A lower bound worked in full for silyldiazene (H₃SiNNH), (4e, 3o)

The model geometry is Cs, with these bond lengths in Å: N1–N2 1.24; Si–N2 1.81; N1–H1 1.04; Si–H2, Si–H4 1.49; Si–H3 1.49. Angles: N1–N2–Si 117°, H3–Si–N2 114°, H2–Si–N2 106°, H1–N1–N2 108°. Dihedrals: H2–Si–N2–N1 −122°, N1–N2–Si–H3 0°, H1–N1–N2–Si 180°. H is the Coulomb Hamiltonian of 4 electrons in the 3 natural orbitals of a ¹A′ CASSCF/def2-SVP solution, with 14 inner orbitals (12 a′, 2 a″) kept full.

Orbitals (Cs labels; main atomic weights):
1 (a′): mixed; N1 2s 31%, N2 2s 27%, N1 2p 19%
2 (a″): π(N1–N2); N1 2p 49%, N2 2p 49%
3 (a″): π*(N1–N2); N1 2p 50%, N2 2p 49%

With E_pq = Σ_σ a†_pσ a_qσ, and leaving out the constant energy of the nuclei and inner orbitals, H = Σ h_pq E_pq + ½ Σ (pq|rs)(E_pq E_rs − δ_qr E_ps). The integrals below, rounded to whole millihartrees (mEh), define this finite model, whose lower bounds say nothing about the continuum. Those not related to them by permutation symmetry are zero.
h₁₁ = −2182, h₂₂ = −1927, h₃₃ = −1649, h₂₃ = −35
(11|11) = 504, (22|22) = 526, (33|33) = 575, (11|22) = 463, (11|33) = 500, (22|33) = 538
(12|12) = 41, (13|13) = 69, (23|23) = 174
(11|23) = 17, (12|13) = 4, (22|23) = 5, (23|33) = 8

Enclose its lowest singlet energy E by a trial state and a certificate short enough to check.

Energy bounds are rounded outwards (lower ones down, upper ones up), and floors on eigenvalues are rounded down. Gaps come from the printed energies.

The determinant Φ with occupations |220⟩ has E₀ = 2h₁₁ + 2h₂₂ + (11|11) + (22|22) + 4(11|22) − 2(12|12) = −5418. These orthogonal functions have its spin:
E₃₂²Φ/2, with coupling to Φ (23|23) = 174, lies −2h₂₂ + 2h₃₃ − (22|22) + (33|33) − 4(11|22) + 4(11|33) + 2(12|12) − 2(13|13) = 697 above it
E₃₁²Φ/2, with coupling to Φ (13|13) = 69, lies −2h₁₁ + 2h₃₃ − (11|11) + (33|33) − 4(11|22) + 4(22|33) + 2(12|12) − 2(23|23) = 1171 above it
On Φ and these, H − E₀ has the lower triangle [0; 174, 697; 69, 41, 1171]. The coefficients 1, −0.23, −0.05 give E ≤ −5418 − 46.1982/1.0554 ≤ −5461.77. Full CI, which is numerically exact, gives E ≤ −5461.778, so the correlation energy E₀ − E is 43.778 mEh.

On 4 electrons, H is a sum over pairs of K = (h + h′)/3 + v, where h and h′ act on the pair's two electrons and v is their repulsion. A singlet has on average 3 singlet and 3 triplet pairs. Each costs at least K's lowest eigenvalue for its spin (the D condition). The normalized pair 11 has 2×(−2182)/3 + 504 = −950.7, and 12 has (−2182 − 1927)/3 + 463 ± 41. Here are K's blocks, as rounded lower triangles, each with a floor on its eigenvalues that was proved by exact elimination.
Singlet 11, 22, 23, 33: [−950.7; 41.0, −758.7; 5.7, −9.4, −480.0; 69.0, 174.0, −5.2, −524.3] ≥ −963.1
Singlet 12, 13: [−865.7; 9.3, −708.0] ≥ −866.3
Triplet 12, 13: [−947.7; 1.3, −846.0] ≥ −947.8
Triplet 23: −828.0
So E ≥ −3×963.1 − 3×947.8 = −5732.7, a gap of 619% of the correlation energy.

Holes give the Q condition. The full shell has the Fock elements F₁₁ = −2182 + 504 + 2×463 − 41 + 2×500 − 69 = 138, F₂₂ = −1927 + 526 + 2×463 − 41 + 2×538 − 174 = 386, F₃₃ = −1649 + 575 + 2×500 − 69 + 2×538 − 174 = 759 and F₂₃ = 8, and the energy tr(h + F) = −4475. Its 2 holes have −F for h and the same repulsion, and form one singlet pair.
Singlet 11, 22, 23, 33: [228.00; 41.00, −246.00; 5.66, −4.24, −433.00; 69.00, 174.00, 0, −943.00] ≥ −986.78
Singlet 12, 13: [−20.00; 13.00, −328.00] ≥ −328.55
So E ≥ −4475 − 986.78 = −5461.78, which is exact but for rounding, since any state of one pair is allowed.